Three electrons on a sphere around a monopole

Three electrons move on a continuous sphere of radius R = 2 bohr, pierced evenly by four flux quanta (all Landau levels, no Zeeman term). In units of R and ħ²/mR², and with kinetic momenta π, H = Σ½πᵢ² + ΣV over three pairs, with V = 2/r along the chord r. E is the lowest level with S = 1/2, L = 4.

Bounds are rounded outwards (lower ones down, upper ones up). Gaps come from the printed numbers.

Shells l = 2, 3, 4, 5, … have energies 1, 4, 8, 13, … This symmetry first occurs in the configuration (2)³, and has 1, 4, 5, 5, 2, 10, 4, … multiplets at kinetic energies 3, 6, 9, 10, 12, 13, 15, … So r ≤ 2 gives E ≥ 3 + 3 × 1 = 6.

In Legendre polynomials 1/r = ΣPₖ and r = 4/3 − (4/5)P₁ − (4/21)P₂ − (4/45)P₃ − (4/77)P₄ − … By exchange symmetry and angular momentum J, that state and the first of some other symmetries have these numbers of pairs.
pair | J | ⟨1/r⟩ = ⟨P₀⟩ + ⟨P₁⟩ + … | ⟨r⟩ | S = 1/2, L = 4 | S = 3/2, L = 3 | S = 1/2, L = 3 | S = 1/2, L = 5
(2)², antisymmetric | 1 | 1 − 5/9 + 1/7 + 0 − 1/189 = 110/189 | 520/297 | 0 | 3/5 | 6/5 | 0
(2)², antisymmetric | 3 | 1 + 0 − 8/49 − 5/196 − 1/1764 = 715/882 | 2210/1617 | 3/2 | 12/5 | 3/10 | 3/2
(2)², symmetric | 2 | 1 − 1/3 − 3/49 + 2/49 + 1/441 = 286/441 | 2600/1617 | 5/7 | 0 | 3/7 | 0
(2)², symmetric | 4 | 1 + 4/9 + 4/49 + 1/196 + 1/15876 ≈ 1.5312 | 0.96177 | 11/14 | 0 | 15/14 | 3/2
For S = 1/2, L = 4, first order is 3 + 2 × (1.2160 + 0.4632 + 1.2031), so E ≤ 8.765. Bazley's V ≥ Π(ΠV⁻¹Π)⁻¹Π, with Π projecting on this configuration, puts 1/⟨r⟩ for ⟨1/r⟩, giving 3 + 2 × (1.0975 + 0.4442 + 0.8169) ≈ 7.717, but the untouched levels start at 6, so only that much is proved.

Projecting V + c on all products under a kinetic cut leaves the others above cut − 3c. For example 1/(V + 10.6) ≈ 0.0807 − 0.00976P₁ − 0.00755P₂ − 0.00609P₃ − … Against Rayleigh–Ritz there, relative to the Coulomb shift 5.07:
cut | multiplets | c | lower | upper | gap | time
9 | 5 | 0.3 | 7.890 | 8.163 | 5.4% | 30 ms
13 | 17 | 1.6 | 7.993 | 8.105 | 2.2% | 40 ms
20 | 53 | 3.9 | 8.026 | 8.075 | 0.97% | 0.18 s
28 | 114 | 6.6 | 8.037 | 8.068 | 0.61% | 0.44 s
40 | 234 | 10.6 | 8.043 | 8.065 | 0.43% | 8.5 s (with set-up for all rows)
At the last cut c = 0 would give 8.029. Altogether 8.043 ≤ E ≤ 8.065. In the trial state's main configurations, the projected (and trial) state has weight 0.884 (0.875) in (2)³, 0.107 (0.115) in (2)²(3), 0.006 (0.006) in (2)(3)², 0.001 (0.002) in (2)(3)(4) and 0.001 (0.001) in (2)²(4), and its pairs average P₁ ≈ −0.109 (−0.112), P₂ ≈ −0.110 (−0.113) and P₃ ≈ −0.006 (−0.007).

The same method encloses those other symmetries' lowest levels.
symmetry | first in | first order | lowest level | against E
S = 3/2, L = 3 | (2)³ | 3 + 2 × (0.3492 + 1.9456) ≈ 7.590 | [7.4304, 7.4325] | 0.6105 to 0.6346 below
S = 1/2, L = 3 | (2)³ | 3 + 2 × (0.6984 + 0.2432 + 0.2779 + 1.6406) ≈ 8.720 | [7.950, 7.994] | 0.049 to 0.115 below
S = 1/2, L = 5 | (2)³ | 3 + 2 × (1.2160 + 2.2968) ≈ 10.026 | [8.760, 8.811] | 0.695 to 0.768 above